The spinless Salpeter equation for a particle of mass 1 in the Yukawa potential

In the continuum in three dimensions (ħ = c = 1), H = √(p² + 1) + V(r), with V = −0.2e^(−0.005r)/r. Bound the lowest level E for ℓ = 0 and 1. Gaps are relative to the binding energy below 1.

Bounds are rounded outwards (lower ones down, upper ones up). Gaps and other percentages come from the printed numbers.

Two local substitutes for the root give lower bounds. One is Herbst's inequality, which in the sector ℓ is |p| ≥ C/r with C = 2Γ(ℓ/2 + 1)²/Γ(ℓ/2 + ½)². It's applied after √(p² + 1) ≥ s|p| + √(1 − s²) for any s in [0, 1]. The other uses that the square root is operator monotone: for any φ(r), 1 + p² ≥ M = 1 + φ′ + (2ℓ + 2)φ/r − φ², so H ≥ V + √M if M ≥ 0. From above, the root lies below each tangent (1 + p² + μ²)/(2μ), which gives a Schrödinger operator, and Ritz's method can take it exactly in momentum space. All bounds are proved in interval arithmetic. Brackets show the gap to the best bound on the other side.

For ℓ = 0, where the binding energy is about 0.0199 (uncertified):
- With C = 2/π and s = 0.32, V + 0.32C/r ≥ 0, with its minimum at r → ∞, and the mass adds about 0.94742, so E ≥ 0.9474 (164%).
- φ = 0.059/r + 0.2018r/√(0.04 + r²) gives M = 0.055519/r² + 1 + 0.5815876/√(0.04 + r²) − 0.04072324r²/(0.04 + r²) − 0.2018r²/(0.04 + r²)^(3/2) and E ≥ 0.97942 (3.4%), tightest at r ≈ 3.0 and ∞.
- φ = 0.0584/r + 0.199r/√(0.04 + r²) + 0.0012r e^(−0.1r) gives M = 0.05498944/r² + 1 + 0.00345984e^(−0.1r) − 0.00012r e^(−0.1r) − 0.00000144r²e^(−0.2r) + 0.5737568/√(0.04 + r²) − 0.0004776r²e^(−0.1r)/√(0.04 + r²) − 0.039601r²/(0.04 + r²) − 0.199r²/(0.04 + r²)^(3/2) and E ≥ 0.97971 (2.0%), tightest at r ≈ 2.8 and 9.8.
- φ = 0.0628/r + 0.164r/√(0.04 + r²) + 0.0016r e^(−0.1r) + 0.0322r/√(1 + r²) gives E ≥ 0.97982 (1.4%), tightest at r ≈ 2.7 and 9.3.
- The best φ solves a Klein–Gordon problem: a validated node count shows 1 + p² ≥ max(0.97988 − V, 0)², so E ≥ 0.97988 (1.1%).
- The nonrelativistic tangent μ = 1 adds 1 to the level of p²/2 + V, at most −0.019018, so E ≤ 0.98099 (5.6%).
- The tangent μ = 1.021 adds about 1.000216 to the level of p²/2.042 + V, at most −0.019438, so E ≤ 0.98078 (4.5%).
- The radial function e^(−0.21r) has ⟨V⟩ = −37044/903125 ≈ −0.041018 and ⟨p²⟩ = 0.0441, so Jensen's inequality would put its kinetic term below 1.021813. Its momentum density, ∝ p²/(p² + 0.0441)⁴, gives about 1.021245, so E ≤ 0.98023 (1.8%).
- Polynomials of 4, 6 and 8 terms times e^(−0.4r) give E ≤ 0.980216, 0.980113 and 0.980102 (0.9 s).
So 0.97988 ≤ E ≤ 0.980102, a gap of 1.1%. The last Ritz step gained 5.0% of that.

For ℓ = 1, where the binding energy is about 0.00409 (uncertified):
- With C = π/2 and s = 0.13, V + 0.13C/r ≥ 0, with its minimum at r → ∞, and the mass adds about 0.991514, so E ≥ 0.99151 (108%).
- φ = 1.5/r gives M = 2.25/r² + 1 and E ≥ 0.99204 (95%), tightest at r ≈ 11.
- φ = 0.2/r + 0.0917r/√(25 + r²) gives M = 0.56/r² + 1 + 0.42182/√(25 + r²) − 0.00840889r²/(25 + r²) − 0.0917r²/(25 + r²)^(3/2) and E ≥ 0.99578 (3.2%), tightest at r ≈ 15 and ∞.
- φ = 0.212/r + 0.0854r/√(25 + r²) + 0.000532r e^(−0.02r) gives M = 0.591056/r² + 1 + 0.002434432e^(−0.02r) − 0.00001064r e^(−0.02r) − 0.000000283024r²e^(−0.04r) + 0.3907904/√(25 + r²) − 0.0000908656r²e^(−0.02r)/√(25 + r²) − 0.00729316r²/(25 + r²) − 0.0854r²/(25 + r²)^(3/2) and E ≥ 0.995900 (0.28%), tightest at r ≈ 16 and 39.
- The best φ gives E ≥ 0.99591136 (0.0061%).
- The nonrelativistic tangent μ = 1 adds 1 to the level of p²/2 + V, at most −0.004059698, so E ≤ 0.99594031 (0.71%).
- The tangent μ = 1.005 adds about 1.000012438 to the level of p²/2.01 + V, at most −0.004084413, so E ≤ 0.99592803 (0.41%).
- The radial function r e^(−0.1r) has ⟨V⟩ = −25600/2825761 ≈ −0.009059506 and ⟨p²⟩ = 0.01, so Jensen's inequality would put its kinetic term below 1.004987563. Its momentum density, ∝ p⁴/(p² + 0.01)⁶, gives about 1.004971808, so E ≤ 0.99591231 (0.023%).
- Polynomials of 4, 6 and 8 terms times r e^(−0.15r) give E ≤ 0.995913513, 0.995911649 and 0.995911610 (1.6 s).
So 0.99591136 ≤ E ≤ 0.995911610, a gap of 0.0061%. The last Ritz step gained 16% of that.

The step from ℓ = 0 to ℓ = 1 is therefore between 0.01580 and 0.01604.